Three proposed lower bounds for LiH³⁺ at R = 1.4

In atomic units and in the continuum, h = −∇²/2 − 3/r₁ − 1/r₂, with the centres fixed 1.4 apart. E is its lowest level.
Test these claims.
(a) The 1s orbital of the first centre is that atom's exact ground state, so perturbing it to first order gives E ≥ −9/2 − 1·(1 − 5.2·e^(−8.4))/1.4.
(b) exp(−3r₁ − r₂) has the local energy −5 − 3·cos θ, with θ the angle at the electron. Where r₁ = r₂ = 1.4, θ = 60°, and the electron is mostly closer, so E ≥ −5 − 3/2.
(c) Each centre binds the electron by at most its own 1s energy, so E ≥ −9/2 − 1/2.

Final and intermediate bounds are rounded outwards (lower ones down, upper ones up) unless marked otherwise, with their coefficients and those of P rounded in the safe direction. The gap comes from the printed bounds.

1. A bound that holds. Put ξ = (r₁ + r₂)/1.4, η = (r₂ − r₁)/1.4, x = (1 − η)/2 and ψ = (ξ + c)^σ·e^(βη − pξ)P(x), with σ = 5.6/(2p) − 1. Then hψ/ψ + 2p²/1.4² = (GP/P − f)/(2r₁r₂), where y = 1/(ξ + c),
f = σ[2pc + σ + 1 − 2(p(c² − 1) + cσ)y + (σ − 1)(c² − 1)y²] and GP = x(1 − x)(4(p² − β²)P + 4βP′ − P″) + (1 − 2x)((2β − 2.8)P − P′).
By Barta's inequality, P > 0 and GP ≥ P·max f prove that h is at least −2p²/R², with R the distance between the centres. P comes from the power series, and a polynomial is nonnegative on [0, 1] if its coefficients' running sums are.
At p = 2.28, σ = 5.6/4.56 − 1 ≈ 0.22807, and c = 0.96 gives f ≤ 1.279 − 0.018y + 0.014y² ≤ 1.279 for 0 < y ≤ 1/1.96.
With β = 1.6, P = 1 − 0.88x + 0.78x² + 0.05x³ + 0.52x⁴ has GP − 1.279P = 0.001 + 0.01512x + 0.023612x² + 0.107026x³ + 14.550792x⁴ − 8.767808x⁵ − 5.487872x⁶, with running sums 0.001, 0.01612, 0.039732, 0.146758, 14.69755, 5.929742, 0.44187.
So E ≥ −2·2.28²/1.4² = −6498/1225 ≥ −5.305.

2. A trial state. Take e^(−2.16ξ)Y with Y = 1 + 1.8η + 2η² + 1.7η³ + 0.8η⁴. The volume element is (ξ² − η²)dξ dη. So for charges Z₁ and Z₂ and a decay rate w in ξ, ⟨h⟩ = 2⟨w²(ξ² − 1) + (1 − η²)Y′²/Y² − R(Z₁ + Z₂)ξ − R(Z₁ − Z₂)η⟩/(R²⟨ξ² − η²⟩), with separate averages over ξ and η. The weight e^(−4.32ξ) on ξ > 1 gives ⟨ξ⟩ = 133/108 and ⟨ξ²⟩ = 9157/5832. Also
Y² = 1 + 3.6η + 7.24η² + 10.6η³ + 11.72η⁴ + 9.68η⁵ + 6.09η⁶ + 2.72η⁷ + 0.64η⁸ and (1 − η²)Y′² = 3.24 + 14.4η + 31.12η² + 37.92η³ + 17.25η⁴ − 19.68η⁵ − 41.37η⁶ − 32.64η⁷ − 10.24η⁸.
The weight Y² has mean 30143/4500 on |η| < 1, and gives ⟨η⟩ ≈ 0.74720, ⟨η²⟩ ≈ 0.62559 and ⟨(1 − η²)Y′²/Y²⟩ = 45070/30143. So
⟨h⟩ ≈ 2(2.16²·0.5701 + 1.4952 − 5.6·1.2315 − 2.8·0.74720)/(1.4²(1.5701 − 0.62559)), and ⟨h⟩ ≤ −5.221.

3. The claims.
(a) comes to −5.214 (rounded down), and is false: the trial state lies at least 0.007 below it. E is concave in the second charge, so its tangent is an upper bound.
(b) comes to −6.5. That's true, as E ≥ −5.305, but the argument fails. Barta's bound needs the least local energy anywhere, however unlikely the place. On the axis beyond either centre θ = 0, which gives −8.
(c) comes to −5, and is false: the trial state lies at least 0.221 below it. Each 1s energy uses the whole kinetic energy, and h has it only once.

Result: −5.305 ≤ E ≤ −5.221. The gap is 1.6% of the trial state's total binding, 5.221.